A particle in a floor plan of 14 rectangles

· A B C ·
D E F G H
· I J · K
L M N · ·

The columns are 4, 3, 4, 2 and 1 wide, and the rows, from the top, 4, 2, 3 and 4 high. Bound the lowest eigenvalue λ of the continuum −∇² in the lettered region, with ψ = 0 on its walls. Is the five-point finite-difference eigenvalue a bound here?

Bounds are rounded outwards (lower ones down, upper ones up). Gaps and percentages come from the printed bounds.

Enlarging the region lowers λ, so the enclosing 14×13 box gives λ ≥ π²(1/196 + 1/169) ≥ 0.1087. Rounding it into a disc of the same area 132 also lowers it (Faber–Krahn), so λ ≥ 2.4048²π/132 ≥ 0.1376. Along a wall-to-wall chord of length ℓ, the kinetic energy is at least π²/ℓ² per unit probability. Summed over the axis-parallel chords through a point, 1/ℓ² is 1/196 + 1/169 = 365/33124 in E and F; 1/169 + 1/121 = 290/20449 in M and N; 1/169 + 1/81 = 250/13689 in A and B; 1/169 + 1/49 = 218/8281 in I and J; 1/196 + 1/36 = 29/882 in G; 1/81 + 1/36 = 13/324 in C; and no less in D, H, K and L. So λ ≥ 365π²/33124 ≥ 0.1087.

The inscribed 7×13 rectangle ABEFIJMN gives λ ≤ 218π²/8281 ≤ 0.2599. A better trial state mixes the normalized ground states of three rectangles, each extended by zero: u₁ on ABEFIJMN (7×13, level 0.2599), u₂ on ABCEFG (9×6, level 0.3961) and u₃ on LMN (11×4, level 0.6985). Where they overlap, (∫uᵢuⱼ, ∫∇uᵢ·∇uⱼ) is (0.498, 0.0899) for u₁u₂; (0.249, 0.0349) for u₁u₃. These are rounded to the safe side, and ψ = 10u₁ + 2u₂ + u₃ has ∫ψ² ≥ 129.9 and ∫|∇ψ|² ≤ 32.5669, so λ ≤ 0.2508.

Hersch's method gives each shared edge its own number p, and adds p∫ψ² over that edge to the energy on one side and −p∫ψ² on the other, which changes nothing in total. Each rectangle then separates into intervals with these Robin coefficients at their ends (∞ at walls), and λ is at least the lowest rectangle's level. The table gives each interval's two coefficients and its ground state, with rounded constants and coordinates measured within the rectangle, and adds up the exact levels, each rounded down.

rectangle | x ends: ground state | y ends: ground state | level ≥
A | (∞, −0.14): sin(0.415x) | (−0.19, ∞): sin(0.207(4−y)) | 0.172 + 0.042 = 0.214
B | (0.14, 0.43): cos(0.330x − 0.40) | (−0.09, ∞): sin(0.325(4−y)) | 0.108 + 0.105 = 0.213
C | (−0.43, ∞): sin(0.320(2−x)) | (−0.08, ∞): sin(0.334(4−y)) | 0.102 + 0.111 = 0.213
D | (∞, −1.5): sinh(1.50x) | (∞, ∞): sin(πy/2) | −2.250 + 2.467 = 0.217
E | (1.5, −0.13): sin(0.326x + 0.21) | (0.05, 0.19): cos(0.333y − 0.15) | 0.106 + 0.111 = 0.217
F | (0.13, 0.72): sin(0.362(4−x) + 0.47) | (0.08, 0.09): cos(0.287y − 0.27) | 0.131 + 0.082 = 0.213
G | (−0.72, 1.49): sinh(0.687(2−x) + 0.50) | (∞, 0.08): sin(0.833y) | −0.472 + 0.694 = 0.222
H | (−1.49, ∞): sinh(1.27(1−x)) | (3.1, ∞): sin(1.36(2−y)) | −1.623 + 1.859 = 0.236
I | (∞, −0.09): sin(0.459x) | (0.08, −0.05): cos(0.0763y − 0.81) | 0.210 + 0.005 = 0.215
J | (0.09, ∞): sin(0.443(4−x)) | (0.19, −0.08): cos(0.139y − 0.94) | 0.196 + 0.019 = 0.215
K | (∞, ∞): sin(πx) | (∞, −3.1): sinh(3.10y) | 9.869 − 9.610 = 0.259
L | (∞, −0.64): sinh(0.632x) | (∞, ∞): sin(πy/4) | −0.400 + 0.616 = 0.216
M | (0.64, −0.04): sin(0.326x + 0.47) | (∞, −0.08): sin(0.334y) | 0.106 + 0.111 = 0.217
N | (0.04, ∞): sin(0.417(4−x)) | (∞, −0.19): sin(0.207y) | 0.173 + 0.042 = 0.215

Hence λ ≥ 0.213, set by B, C and F. Subdividing tightens this. Each row below uses the optimal p on its grid for the lower bound, and Rayleigh–Ritz with piecewise biquadratic functions for the upper one. Graded parts grow as 1:3:5:… from both ends.

parts per side | numbers p | functions | lower | upper | gap/upper | time
1 | 17 | 35 | 0.215 | 0.230 | 6.5% | 8 ms
2 equal | 90 | 181 | 0.2198 | 0.2275 | 3.4% | 20 ms
4 equal | 404 | 809 | 0.2230 | 0.2267 | 1.6% | 50 ms
8 equal | 1704 | 3409 | 0.2247 | 0.2265 | 0.79% | 0.2 s
8 graded | 1704 | 3409 | 0.22547 | 0.22627 | 0.35% | 0.2 s
16 graded | 6992 | 13985 | 0.22600 | 0.22624 | 0.11% | 0.8 s

The certificate's 0.213 closes 85% of the gap between Faber–Krahn's 0.1376 and the upper bound 0.22624.

On a box, the five-point Laplacian always underestimates λ. On this region it gives, in floating point:

spacing | inner points | eigenvalue | verdict
1/2 | 461 | 0.22827 | too high
1/3 | 1087 | 0.22754 | too high
1/4 | 1977 | 0.22716 | too high
1/6 | 4549 | 0.22680 | too high
1/8 | 8177 | 0.22663 | too high

So it is not a lower bound here.